Ising ring of five spins with a mode that stretches two bonds

With Pauli matrices X, Y, Z, and no cut-off on the quanta, whose energy is the unit,
H = h + a†a + gV(a + a†), g = 0.4,
h = 0.25(X₁ + X₂ + X₃ + X₄ + X₅) + 0.5(Z₁Z₂ + Z₁Z₅ + Z₂Z₃ + Z₃Z₄ + Z₄Z₅),
V = Z₂Z₃ + Z₄Z₅.
Enclose the lowest energy E.

Bounds are rounded outwards (lower ones down, upper ones up). Gaps come from the printed numbers.

h has the lowest level −2.155. With |A|² = A†A, dropping |a + gV|² leaves h − 0.16V² ≥ −2.614, where
V² = 2 + 2Z₂Z₃Z₄Z₅.
The bound ignores the commutators
C = [h, V] = −0.5i(Y₂Z₃ + Z₂Y₃ + Y₄Z₅ + Z₄Y₅),
D = [V, C] = −X₂ − X₃ − X₄ − X₅,
C†C = 1 + 0.5(X₂X₃ + X₄X₅) + 0.5(Y₂Z₃Y₄Z₅ + Y₂Z₃Z₄Y₅ + Z₂Y₃Y₄Z₅ + Z₂Y₃Z₄Y₅).

Eigenstates have ⟨[H, Va]⟩ = ⟨(C − V)a − gV²⟩ = 0. Adding cg times this and its adjoint turns the square into |a + g(1 − c)V − gcC|², and leaves h − g²[(1 + c²)V² − c(1 − c)D + c²C†C]. Its lowest level, a lower bound on E for any c, is at least −2.601 at c = 0.05, −2.594 at 0.1, −2.593 at 0.15, −2.597 at 0.2 and −2.608 at 0.25 (near the best of eleven values tried, 20 ms in all). For c = 0.15 the operator is
h − 0.1636V² + 0.0204D − 0.0036C†C = −0.3308 + 0.25X₁ + 0.2296(X₂ + X₃ + X₄ + X₅) + 0.5(Z₁Z₂ + Z₁Z₅ + Z₂Z₃ + Z₃Z₄ + Z₄Z₅) − 0.0018(X₂X₃ + X₄X₅) − 0.0018(Y₂Z₃Y₄Z₅ + Y₂Z₃Z₄Y₅ + Z₂Y₃Y₄Z₅ + Z₂Y₃Z₄Y₅) − 0.3272Z₂Z₃Z₄Z₅.

The adiabatic bound works with the coordinate q = (a + a†)/2 instead. The zero-point energy of an oscillator of frequency κ gives a†a ≥ (1 − κ²)q² − (1 − κ)/2, and what is left can be minimized at each q. The lowest level of h + 0.8qV is concave in q, so it lies above its chords, and its slope is at most 1.6 in size. At q = −1, −0.8, …, 1 it is at least −1.99, −1.926, −1.91, −1.937, −2.015, −2.155, −2.357, −2.604, −2.878, −3.168, −3.467. With κ = 0.35 the worst piece is −1.972 − 1.495q + 0.8775q² − 0.325, at q ≈ 0.852, so E ≥ −2.934. A finer and wider grid gives −2.933 at κ = 0.35, and a coherent state at q = 0.75 gives E ≤ −2.531.

Ritz gives −2.424 with 1 quantum, −2.522 with 2, −2.5569 with 4 and −2.5581277 with 8. From below, E ≥ x if every 32×32 pivot Fₙ = h + n − x − (n + 1)g²VFₙ₊₁⁻¹V is positive, where a completed square shows Fₙ ≥ n/2 for large n. With that and Ritz at 16 quanta, E is in [−2.5581279, −2.5581278] (70 ms). Relative to the shift from h's level (≈ 0.403) the gaps are 14% (square), 8.7% (commutator) and 93% (adiabatic).

uncertified means | h | V² | D | C†C
lowest level at c = 0 | −2.09 | 3.29 | 1.98 | 1.59
at c = 0.15 | −2.07 | 3.39 | 1.81 | 1.57
Ritz state, with ⟨a†a⟩ ≈ 0.49 | −2.03 | 3.48 | 1.57 | 1.62

As g varies, with the lower bounds on the left:
g | square | commutator (c) | adiabatic (κ) | E | coherent state
0.1 | −2.179 | −2.177 (0.2) | −2.281 (0.88) | [−2.173, −2.172] | −2.167
0.2 | −2.255 | −2.246 (0.2) | −2.443 (0.7) | [−2.233, −2.232] | −2.212
0.3 | −2.395 | −2.378 (0.15) | −2.656 (0.5) | [−2.353, −2.352] | −2.321
0.4 | −2.614 | −2.593 (0.15) | −2.933 (0.35) | [−2.559, −2.558] | −2.531
0.6 | −3.323 | −3.304 (0.1) | −3.720 (0.15) | [−3.272, −3.271] | −3.262
0.8 | −4.394 | −4.380 (0.05) | −4.829 (0.1) | [−4.357, −4.356] | −4.352